He⁺ in a hard sphere with an electric field

In atomic units and without spin, H = ½p² − 2/r + z in the continuum ball r < 2, with ψ = 0 at its wall. Enclose E, the lowest level with L_z = 2. Levels are counted within that sector.

Bounds are rounded outwards (lower ones and floors down, upper ones up). Gaps come from the printed numbers.

Split off U = z, which is at least −2 in the ball. The rest separates, and local energies bound its first levels:
level | orbital | at least | with U = −2
1 | 3d | 2.485 | 0.485
2 | 4f | 4.572 | 2.572
3 | 5g | 6.919 | 4.919

Try f = r²(2 − r)Y(2, 2), where Y(ℓ, m) are normalized spherical harmonics with Condon–Shortley signs.
  zY(2, 2) = r[(√7/7)Y(3, 2)], and ⟨r⟩ = 7/5.
With ⟨½p²⟩ = 9/2 and ⟨1/r⟩ = 3/4, E ≤ 4.5 − 1.5 ≤ 3.000, and the variance is 9.441. Temple's bound E ≥ ⟨H⟩ − variance/(ρ − ⟨H⟩) needs a floor ρ under level 2 but above ⟨H⟩, and 2.572 is too low.

To raise it, replace U by sU − 2(1 − s), so that every level rises with s. A floor ρ for one level then stays valid at larger s. There, each negative root of (H − ρ)v = μ(H − ρ)²v in a basis gives a floor ρ + 1/μ for one of the levels below (Lehmann). With 105 polynomials, and each s chosen beforehand from their Ritz values:
s | floor used | new floors, from level 1 | seconds, given the matrices
1 | 4.919 for level 3 | 2.373, 4.522 | 0.005
With ρ = 4.522 as the floor for level 2, the single function f gives E ≥ 3.0000 − 9.441/1.522 ≥ −3.3. Four orthogonal functions, each normalized, do better:
function | row of H | row of H² | coefficient
r²(2 − r)Y(2, 2) | 3.00000, 1.99030, 0.53936, 0 | 18.4409, 49.8267, 5.0059, 2.9824 | 30
r²(2 − r)(r − 7/5)Y(2, 2) | 1.99030, 10.21429, 0.19518, 0.46881 | 49.8267, 214.4174, 5.7456, 14.0935 | −7
r³(2 − r)Y(3, 2) | 0.53936, 0.19518, 5.50000, 3.12250 | 5.0059, 5.7456, 55.7692, 126.1695 | −4
r³(2 − r)(r − 3/2)Y(3, 2) | 0, 0.46881, 3.12250, 15.16667 | 2.9824, 14.0935, 126.1695, 492.1905 | 1
That mixture has ⟨H⟩ ≈ 2317.68122/966 ≈ 2.39926, ⟨H²⟩ ≈ 5653.1629/966 ≈ 5.8521 and variance 0.0957, so 2.354 ≤ E ≤ 2.400.

Lehmann's lower bound is Temple's for the best mixture. Here it and Ritz's upper bound use polynomials in r, x, y and z that vanish at the wall, and Δ ≈ 2.15 is the distance to level 2.
degree | functions | Lehmann from 2.572 | Lehmann from 4.522 | Ritz | gap/Δ | seconds, given the matrices
3 | 1 | no bound | −3.3 | 3.1 | 3.0 | 0.004
4 | 3 | 0.2 | 2.345 | 2.415 | 0.033 | 0.004
5 | 6 | 2.17 | 2.364 | 2.376 | 0.0056 | 0.004
6 | 10 | 2.356 | 2.37338 | 2.37391 | 2.5e-4 | 0.004
7 | 15 | 2.37298 | 2.373772 | 2.373801 | 1.3e-5 | 0.004
9 | 28 | 2.37379595 | 2.373796809 | 2.373796895 | 4.0e-8 | 0.005

The best function has ⟨z⟩ ≈ −0.221 (f has 0), and its largest weights are 0.94897 on Y(2, 2), 0.05012 on Y(3, 2), 9.0e-4 on Y(4, 2) and 7.8e-6 on Y(5, 2) (uncertified).

Scaling the applied field:
factor | steps in s | level 2's floor before | after | lower | upper
0.1 | 0 | 4.372 | 4.372 | 2.48429 | 2.48430
0.3 | 1 | 3.972 | 4.567 | 2.47526 | 2.47527
0.7 | 1 | 3.172 | 4.548 | 2.43039 | 2.43040
1 | 1 | 2.572 | 4.522 | 2.37379 | 2.37380
1.3 | 2 | 1.972 | 4.488 | 2.29824 | 2.29825